The least kinetic energy at given moments

(a) A state of a linear rotor has ⟨c⟩ = 4/13, ⟨c²⟩ = 23/65, ⟨c³⟩ = 12/65, ⟨c⁴⟩ = 99/455, ⟨c⁵⟩ = 12/91 and ⟨c⁶⟩ = 43/273, where c = cos θ and θ is the angle from a pole. Bound the least possible value T of ‖∇ψ‖² for such a state, with ‖ψ‖ = 1.
(b) As in (a), with ⟨c⟩ = 1/2, ⟨c²⟩ = 2/5, ⟨c³⟩ = 3/10, ⟨c⁴⟩ = 9/35, ⟨c⁵⟩ = 3/14 and ⟨c⁶⟩ = 4/21.
(c) As in (a), with ⟨c⟩ = 4/7, ⟨c²⟩ = 17/35, ⟨c³⟩ = 12/35, ⟨c⁴⟩ = 81/245, ⟨c⁵⟩ = 12/49 and ⟨c⁶⟩ = 37/147.

Bounds are rounded outwards (lower ones down, upper ones up). Gaps and percentages come from the rounded numbers as printed.

(a) Every real W(θ) gives T ≥ ⟨div W − W²⟩, where div W = W′ + W cot θ. For W = ΣaᵢWᵢ that is a·b − a·Ma, with bᵢ = ⟨div Wᵢ⟩ and Mᵢⱼ = ⟨WᵢWⱼ⟩, and it is largest at Ma = b/2.

Take W₁ = sin θ:
  b₁ = ⟨2c⟩ = 8/13
  M₁₁ = ⟨−c² + 1⟩ = −23/65 + 1 = 42/65
The best field is W = (10/21) sin θ, so T ≥ ((10/21)·(8/13))/2 = 40/273 > 0.146520.

Add W₂ = c sin θ:
  b₂ = ⟨3c² − 1⟩ = 69/65 − 1 = 4/65
  M₁₂ = ⟨−c³ + c⟩ = −12/65 + 4/13 = 8/65
  M₂₂ = ⟨−c⁴ + c²⟩ = −99/455 + 23/65 = 62/455
The best field is W = (282/539 − 19c/77) sin θ, so T ≥ ((282/539)·(8/13) − (19/77)·(4/65))/2 = 5374/35035 > 0.153389.

Add W₃ = c² sin θ:
  b₃ = ⟨4c³ − 2c⟩ = 48/65 − 8/13 = 8/65
  M₁₃ = ⟨−c⁴ + c²⟩ = −99/455 + 23/65 = 62/455
  M₂₃ = ⟨−c⁵ + c³⟩ = −12/91 + 12/65 = 24/455
  M₃₃ = ⟨−c⁶ + c⁴⟩ = −43/273 + 99/455 = 82/1365
The best field is W = (1050c²/8039 − 2233c/8039 + 4032/8039) sin θ, so T ≥ ((4032/8039)·(8/13) − (2233/8039)·(4/65) + (1050/8039)·(8/65))/2 > 0.153815.

The given moments are those of ψ = 1 + c/2, as follows from ⟨cⁿ⁺²⟩/⟨cⁿ⟩ = (n + 1)/(n + 3) and odd moments vanishing on the bare measure. In those averages
  norm = ⟨c²/4 + c + 1⟩ = 1/12 + 1 = 13/12
  kinetic = ⟨−c²/4 + 1/4⟩ = −1/12 + 1/4 = 1/6
so T ≤ (1/6)/(13/12) = 2/13 < 0.153847.

So 0.153815 ≤ T ≤ 0.153847, a gap of 0.021% of the upper bound. The successive lower bounds 0.146520, 0.153389 and 0.153815 reach 95.2%, 99.70% and 99.979% of it.

(b) Take W₁ = sin θ:
  b₁ = ⟨2c⟩ = 1
  M₁₁ = ⟨−c² + 1⟩ = −2/5 + 1 = 3/5
The best field is W = (5/6) sin θ, so T ≥ ((5/6)·1)/2 = 5/12 > 0.4166.

Add W₂ = c sin θ:
  b₂ = ⟨3c² − 1⟩ = 6/5 − 1 = 1/5
  M₁₂ = ⟨−c³ + c⟩ = −3/10 + 1/2 = 1/5
  M₂₂ = ⟨−c⁴ + c²⟩ = −9/35 + 2/5 = 1/7
The best field is W = (9/8 − 7c/8) sin θ, so T ≥ ((9/8)·1 − (7/8)·(1/5))/2 = 19/40 = 0.475.

Add W₃ = c² sin θ:
  b₃ = ⟨4c³ − 2c⟩ = 6/5 − 1 = 1/5
  M₁₃ = ⟨−c⁴ + c²⟩ = −9/35 + 2/5 = 1/7
  M₂₃ = ⟨−c⁵ + c³⟩ = −3/14 + 3/10 = 3/35
  M₃₃ = ⟨−c⁶ + c⁴⟩ = −4/21 + 9/35 = 1/15
The best field is W = (21c²/20 − 7c/5 + 21/20) sin θ, so T ≥ ((21/20)·1 − (7/5)·(1/5) + (21/20)·(1/5))/2 = 49/100 = 0.49.

The given moments are those of ψ = 1 + c, as follows from ⟨cⁿ⁺²⟩/⟨cⁿ⟩ = (n + 1)/(n + 3) and odd moments vanishing on the bare measure. In those averages
  norm = ⟨c² + 2c + 1⟩ = 1/3 + 1 = 4/3
  kinetic = ⟨−c² + 1⟩ = −1/3 + 1 = 2/3
so T ≤ (2/3)/(4/3) = 1/2 = 0.5.

So 0.4900 ≤ T ≤ 0.5000, a gap of 2.0% of the upper bound. The successive lower bounds 0.4166, 0.4750 and 0.4900 reach 83%, 95.0% and 98.0% of it.

(c) Take W₁ = sin θ:
  b₁ = ⟨2c⟩ = 8/7
  M₁₁ = ⟨−c² + 1⟩ = −17/35 + 1 = 18/35
The best field is W = (10/9) sin θ, so T ≥ ((10/9)·(8/7))/2 = 40/63 > 0.63.

Add W₂ = c sin θ:
  b₂ = ⟨3c² − 1⟩ = 51/35 − 1 = 16/35
  M₁₂ = ⟨−c³ + c⟩ = −12/35 + 4/7 = 8/35
  M₂₂ = ⟨−c⁴ + c²⟩ = −81/245 + 17/35 = 38/245
The best field is W = (78/59 − 28c/59) sin θ, so T ≥ ((78/59)·(8/7) − (28/59)·(16/35))/2 = 1336/2065 > 0.64.

Add W₃ = c² sin θ:
  b₃ = ⟨4c³ − 2c⟩ = 48/35 − 8/7 = 8/35
  M₁₃ = ⟨−c⁴ + c²⟩ = −81/245 + 17/35 = 38/245
  M₂₃ = ⟨−c⁵ + c³⟩ = −12/49 + 12/35 = 24/245
  M₃₃ = ⟨−c⁶ + c⁴⟩ = −37/147 + 81/245 = 58/735
The best field is W = (−840c²/311 + 308c/311 + 462/311) sin θ, so T ≥ ((462/311)·(8/7) + (308/311)·(16/35) − (840/311)·(8/35))/2 = 1192/1555 > 0.76.

The given moments are those of ψ = 1 + 2c, as follows from ⟨cⁿ⁺²⟩/⟨cⁿ⟩ = (n + 1)/(n + 3) and odd moments vanishing on the bare measure. In those averages
  norm = ⟨4c² + 4c + 1⟩ = 4/3 + 1 = 7/3
  kinetic = ⟨−4c² + 4⟩ = −4/3 + 4 = 8/3
so T ≤ (8/3)/(7/3) = 8/7 < 1.15.

So 0.76 ≤ T ≤ 1.15, a gap of 34% of the upper bound. The successive lower bounds 0.63, 0.64 and 0.76 reach 55%, 56% and 66% of it.